Closed walks for free fermions on an infinite decorated chain of four sites per cell

Each site has one fermion mode, and the number of particles is free. H is the sum of h over all shifts of the site numbers by multiples of 4. Enclose the ground-state energy per cell, e₀, for
  (a) h = (c₁†c₂ + c₁†c₃ − c₂†c₃ + c₂†c₄ − c₃†c₅ − c₃†c₇ − c₄†c₆ − c₄†c₈ + h.c.)
  (b) h = (c₁†c₂ − c₁†c₃ − c₂†c₃ − c₂†c₄ − c₃†c₅ + c₃†c₇ + c₄†c₆ + c₄†c₈ + h.c.)
  (c) h = (−2c₁†c₂ − 2c₁†c₃ − c₂†c₃ − 3c₂†c₄ − 3c₃†c₅ − 2c₃†c₇ − 2c₄†c₆ − 2c₄†c₈ + h.c.)

Bounds, including intermediate ones, are rounded outwards (lower ones down, upper ones up). Percentages come from the rounded numbers as printed.

(a) Let T be the one-particle matrix, with traces per cell. Filling its negative levels gives e₀ = (tr T − S)/2, with S = tr |T|. S is bounded through the traces of powers of T, which are sums over closed walks. Here tr T = 0. Applied to each site's unit vector, T, T² and T³ give the nonzero amplitudes (with × marking repeats)
  site 1: {−1, 1 ×2}, {−1 ×6, 1 ×3, 3}, {−6, −1 ×8, 1 ×4, 2, 5, 7}
  site 2: {−1 ×2, 1 ×2}, {−1 ×5, 1 ×5, 4}, {−7 ×2, −2 ×3, −1 ×5, 1 ×5, 2, 5, 7}
  site 3: {−1 ×4, 1}, {−1 ×5, 1 ×6, 5}, {−8 ×2, −7, −6, −2, −1 ×5, 1 ×5, 2 ×4, 7}
  site 4: {−1 ×3, 1}, {−1 ×6, 1 ×6, 4}, {−7 ×3, −2 ×2, −1 ×4, 1 ×4, 2 ×3, 4, 7}
Their squared norms add up to tr T² = 3 + 4 + 5 + 4 = 16, tr T⁴ = 18 + 26 + 36 + 28 = 108 and tr T⁶ = 126 + 198 + 292 + 240 = 856. By Hölder's inequality, √((tr T²)³/tr T⁴) ≤ S ≤ √(n tr T²) for n sites. That is √(16³/108) ≤ S ≤ √(4·16), or 6.1584 ≤ S ≤ 8.

By the rows' sums of absolute values, every level has a size x between 0 and 5. Sum over the levels a polynomial that is nonnegative there, and whose only odd power is x:
  (x − 2)²(5 − x)(x + 9) = −x⁴ + 57x² − 196x + 180, so S ≤ (−108 + 57·16 + 180·4)/196 = 381/49 ≤ 7.7756
  (x² − 4x + 3)²(x² + 8x + 19) = x⁶ − 23x⁴ + 235x² − 384x + 171, so S ≤ (856 − 23·108 + 235·16 + 171·4)/384 = 22/3 ≤ 7.3334
  x(2x − 5)²(5 − x)(8x² + 80x + 225) = −32x⁶ + 1300x⁴ − 18125x² + 28125x, so S ≥ (32·856 − 1300·108 + 18125·16)/28125 ≥ 6.2930
Finally, e₀ = −S/2.

Hence −3.6667 ≤ e₀ ≤ −3.1465, a gap of 17% of the upper bound's depth below the spectrum's mean (at 0). A grid of wavevectors gives −3.492 (uncertified).

(b) Here tr T = 0. Applied to each site's unit vector, T, T² and T³ give the nonzero amplitudes
  site 1: {−1 ×2, 1}, {−2, −1 ×4, 1 ×5, 3}, {−8, −7, −3, −2, −1 ×4, 1 ×5, 2, 3 ×2, 4, 7}
  site 2: {−1 ×2, 1 ×2}, {−2, −1 ×6, 1 ×4, 4}, {−9, −7, −2 ×2, −1 ×6, 1 ×4, 2, 4 ×2, 7 ×2}
  site 3: {−1 ×3, 1 ×2}, {−2 ×2, −1 ×6, 1 ×5, 5}, {−9, −8, −7, −3, −2 ×4, −1 ×5, 1 ×3, 2 ×2, 3, 6, 10 ×2}
  site 4: {−1, 1 ×3}, {−1 ×6, 1 ×6, 4}, {−7, −4, −2 ×5, −1 ×3, 1 ×4, 2 ×2, 3, 7 ×3}
So tr T² = 3 + 4 + 5 + 4 = 16, tr T⁴ = 22 + 30 + 44 + 28 = 124 and tr T⁶ = 222 + 282 + 480 + 256 = 1240. By Hölder's inequality, √(16³/124) ≤ S ≤ √(4·16), or 5.7473 ≤ S ≤ 8.

Now x ≤ 5:
  (x − 2)²(5 − x)(x + 9) = −x⁴ + 57x² − 196x + 180, so S ≤ (−124 + 57·16 + 180·4)/196 = 377/49 ≤ 7.6939
  (x² − 5x + 5)²(x² + 10x + 30) = x⁶ − 35x⁴ + 575x² − 1250x + 750, so S ≤ (1240 − 35·124 + 575·16 + 750·4)/1250 = 7.28
  x(2x − 5)²(5 − x)(8x² + 80x + 225) = −32x⁶ + 1300x⁴ − 18125x² + 28125x, so S ≥ (32·1240 − 1300·124 + 18125·16)/28125 = 5.9904
Finally, e₀ = −S/2.

Hence −3.64 ≤ e₀ ≤ −2.9952, a gap of 22% of the upper bound's depth below the spectrum's mean (at 0). A grid of wavevectors gives −3.464.

(c) Here tr T = 0. Applied to each site's unit vector, T, T² and T³ give the nonzero amplitudes
  site 1: {−3, −2 ×2}, {2, 3, 4 ×3, 6 ×4, 8, 17}, {−94, −70, −68, −32 ×3, −28 ×3, −26, −25, −14 ×2, −12 ×4, −8, −6}
  site 2: {−3, −2 ×2, −1}, {2 ×2, 3, 4 ×3, 6 ×4, 8, 18}, {−90, −70, −68, −51, −34 ×2, −32, −28 ×2, −26, −24, −20 ×2, −16, −12 ×3, −8, −6, −4}
  site 3: {−3, −2 ×3, −1}, {2 ×2, 3, 4 ×5, 6 ×3, 8 ×2, 22}, {−94, −86 ×2, −70, −56, −51, −32, −30, −28, −26, −24 ×2, −20 ×3, −16, −12, −8 ×4, −4}
  site 4: {−3, −2 ×3}, {2, 3, 4 ×5, 6 ×5, 21}, {−90, −76 ×2, −70, −48, −32, −30, −26, −25, −24 ×3, −20, −14 ×2, −12 ×2, −8 ×4}
So tr T² = 17 + 18 + 22 + 21 = 78, tr T⁴ = 558 + 597 + 817 + 714 = 2686 and tr T⁶ = 26153 + 27985 + 40673 + 33145 = 127956. By Hölder's inequality, √(78³/2686) ≤ S ≤ √(4·78), or 13.2919 ≤ S ≤ 17.6636.

Now x ≤ 10:
  (x − 4)²(10 − x)(x + 18) = −x⁴ + 228x² − 1568x + 2880, so S ≤ (−2686 + 228·78 + 2880·4)/1568 ≤ 16.9758
  (x² − 11x + 26)²(x² + 22x + 147) = x⁶ − 164x⁴ + 13523x² − 69212x + 99372, so S ≤ (127956 − 164·2686 + 13523·78 + 99372·4)/69212 ≤ 16.4673
  x(x − 5)²(10 − x)(2x² + 40x + 225) = −2x⁶ + 325x⁴ − 18125x² + 56250x, so S ≥ (2·127956 − 325·2686 + 18125·78)/56250 ≥ 14.1637
Finally, e₀ = −S/2.

Hence −8.2337 ≤ e₀ ≤ −7.0818, a gap of 16% of the upper bound's depth below the spectrum's mean (at 0). A grid of wavevectors gives −7.971.